Casimir bounds for spins 1 on a polyhedron of 8 quadrilaterals and 2 hexagons

All 14 sites have spin s = 1. H = Σ J Sᵢ·Sⱼ over 22 bonds:
J = 3 on 1–2, 1–8, 2–3, 2–7, 3–4, 3–14, 4–13, 5–6, 7–8, 10–11, 13–14
J = 2 on 1–10, 4–5, 5–12, 6–7, 6–9, 8–9, 9–10, 9–12, 11–12, 11–14, 12–13
Bound E₀, the lowest of its 4,782,969 energies, by splitting H into solvable pieces.

Bounds, including those in the coupled state's steps, are rounded outwards (lower ones down, upper ones up). Gaps, the slack and its shares come from the printed numbers.

If H is a sum of pieces, E₀ is at least the sum of their lowest eigenvalues. S(A) sums the spins on the sites A, so S(A)² = Σ s(s+1) + 2Σ Sᵢ·Sⱼ. Two such spins of sizes a and b, coupled to c (written a ⊗ b → c), have S(A)·S(B) = [c(c+1) − a(a+1) − b(b+1)]/2. Images are under the 4 symmetries generated by (1 14)(2 3)(4 7)(5 6)(8 13)(9 12)(10 11) and (1 4)(2 3)(5 10)(6 11)(7 14)(8 13)(9 12).

Minimizing each bond, E₀ ≥ −11×3×1×(1 + 1) − 11×2×1×(1 + 1) = −110. That would need S₉·S(6,8,10,12) = −4×2 = −8, below its minimum −5.

A star is a site with some of its neighbours. A linear program shares the couplings among stars:
  1.5 S₁·S(2,8,10) ≥ −1.5×1×(3 + 1) = −6; likewise S₄·S(3,5,13), S₇·S(2,6,8) and S₁₄·S(3,11,13)
  1.5 S₂·S(1,3,7) ≥ −1.5×1×(3 + 1) = −6; likewise S₃·S(2,4,14)
  0.5 S₅·S(4,6,12) ≥ −0.5×1×(3 + 1) = −2; likewise S₆·S(5,7,9), S₁₀·S(1,9,11) and S₁₁·S(10,12,14)
  S₈·S(1,7,9) ≥ −1×(3 + 1) = −4; likewise S₁₃·S(4,12,14)
  0.5 S₉·S(6,8,12) ≥ −0.5×1×(3 + 1) = −2; likewise S₉·S(8,10,12), S₁₂·S(5,9,13) and S₁₂·S(9,11,13)
  S₅·S(6,12) ≥ −1×(2 + 1) = −3; likewise S₆·S(5,9), S₁₀·S(9,11) and S₁₁·S(10,12)
  0.5 S₈·S(1,7) ≥ −0.5×1×(2 + 1) = −1.5; likewise S₁₃·S(4,14)
Pairs in several pieces get their full J: 2×1.5 = 3 on 1–2, 2–3; 1.5 + 1 + 0.5 = 3 on 1–8; 1.5 + 0.5 = 2 on 1–10; 2×1 + 2×0.5 = 3 on 5–6; 1 + 2×0.5 = 2 on 5–12, 8–9; 4×0.5 = 2 on 9–12 (and pairs equivalent by symmetry). So E₀ ≥ −4×6 − 2×6 − 4×2 − 2×4 − 4×2 − 4×3 − 2×1.5 = −75. Bicliques such as S(1,7)·S(2,8) gain nothing.

Any state's mean energy bounds E₀ from above. A collinear state with 2, 4, 6, 8, 10, 12, 14 down satisfies every bond and gives −11×3 − 11×2 = −55. In a coupled state Sᵢ acts as gᵢS(A) (projection theorem), with g = 1 at first. Joining A to B adds the energy K times the product S(A)·S(B), where K = Σ J gᵢgⱼ over the bonds between them:
  Align S(2,8,10) to 3: g = 1/3.
  Align S(3,11,13) to 3: g = 1/3.
  S(3,11,13) with S₁₄, 3 ⊗ 1 → 2: product (6 − 12 − 2)/2 = −4, K = 2×3×(1/3) + 2×(1/3) = 8/3, energy −32/3; g scales by (12 − 4)/6 = 4/3 and −1/3.
  S₁ with S(2,8,10), 1 ⊗ 3 → 2: product (6 − 2 − 12)/2 = −4, K = 2×3×(1/3) + 2×(1/3) = 8/3, energy −32/3; g scales by (2 − 4)/6 = −1/3 and 4/3.
  S(1,2,8,10) with S₆, 2 ⊗ 1 → 3: product (12 − 6 − 2)/2 = 2, K = 0, energy 0; g scales by (6 + 2)/12 = 2/3 and 1/3.
  S(3,11,13,14) with S₅, 2 ⊗ 1 → 3: product (12 − 6 − 2)/2 = 2, K = 0, energy 0; g scales by (6 + 2)/12 = 2/3 and 1/3.
  S(1,2,6,8,10) with S₇, 3 ⊗ 1 → 2: product (6 − 12 − 2)/2 = −4, K = 2×3×(8/27) + 2×(1/3) = 22/9, energy −88/9; g scales by (12 − 4)/6 = 4/3 and −1/3.
  S(1,2,6,7,8,10) with S₁₂, 2 ⊗ 1 → 3: product (12 − 6 − 2)/2 = 2, K = 0, energy 0; g scales by (6 + 2)/12 = 2/3 and 1/3.
  S(3,5,11,13,14) with S₄, 3 ⊗ 1 → 2: product (6 − 12 − 2)/2 = −4, K = 2×3×(8/27) + 2×(1/3) = 22/9, energy −88/9; g scales by (12 − 4)/6 = 4/3 and −1/3.
  S(1,2,6,7,8,10,12) with S₉, 3 ⊗ 1 → 2: product (6 − 12 − 2)/2 = −4, K = 2×(8/27) + 2×2×(64/243) + 2×(1/3) = 562/243, energy −2248/243; g scales by (12 − 4)/6 = 4/3 and −1/3.
  S(1,2,6…10,12) with S(3,4,5,11,13,14), 2 ⊗ 2 → 0: product (0 − 6 − 6)/2 = −6, K = 2×3×(256/729)×(32/81) + 3×(32/81)×(4/9) + 2×(4/9)×(4/9) + 2×2×(32/81)×(4/9) > 2.45653, energy < −14.7391.
So E₀ ≤ −2×32/3 − 2×88/9 − 2248/243 − 14.7391 < −64.879, with S = 0.

method | certified E₀ | relative gap to −69.336
22 bonds | ≥ −110.000 | 59%
+ 70 stars | ≥ −75.000 | 8.2%
+ 8 bicliques | ≥ −75.000 | 8.2%
+ mixtures of S(A)², S(B)², S(A)·S(B) on pairs, ≤ 6 connected sites, stars or bicliques (0.4 s) | ≥ −75.000 | 8.2%
SDP, ⟨O†O⟩ ≥ 0 for O linear in the spins (31 moments, <0.1 s) | ≥ −110.001 | 59%
SDP, O quadratic (1169 moments, 2 s) | ≥ −69.882 | 0.79%
collinear | ≤ −55.000 | 21%
coupled | ≤ −64.879 | 6.4%
matrix-product state (80 multiplets kept, S = 0, 2 s) | ≤ −69.336 | 0

Uncertified ⟨Sᵢ·Sⱼ⟩, averaged over images, in the matrix-product state (coupled state in brackets): −1.299 (−1.259) on 1–2, −1.347 (−1.259) on 1–8, −1.129 (−1.333) on 1–10, −1.170 (−0.832) on 2–3, −1.421 (−0.943) on 5–6, −1.201 (−1.119) on 5–12, −1.133 (−1.053) on 8–9, −1.191 (−1.333) on 9–12. The last split's slack, −69.336 + 75 = 5.664, divides among its pieces by how far their means in that state (from unrounded correlations) exceed their minima:
piece | mean | minimum | share with images
S₅·S(6,12) | −2.62 | −3 | 27%
1.5 S₁·S(2,8,10) | −5.66 | −6 | 24%
0.5 S₉·S(6,8,12) | −1.76 | −2 | 17%
1.5 S₂·S(1,3,7) | −5.65 | −6 | 12%
0.5 S₅·S(4,6,12) | −1.875 | −2 | 9%
S₈·S(1,7,9) | −3.83 | −4 | 6%
0.5 S₈·S(1,7) | −1.35 | −1.5 | 5%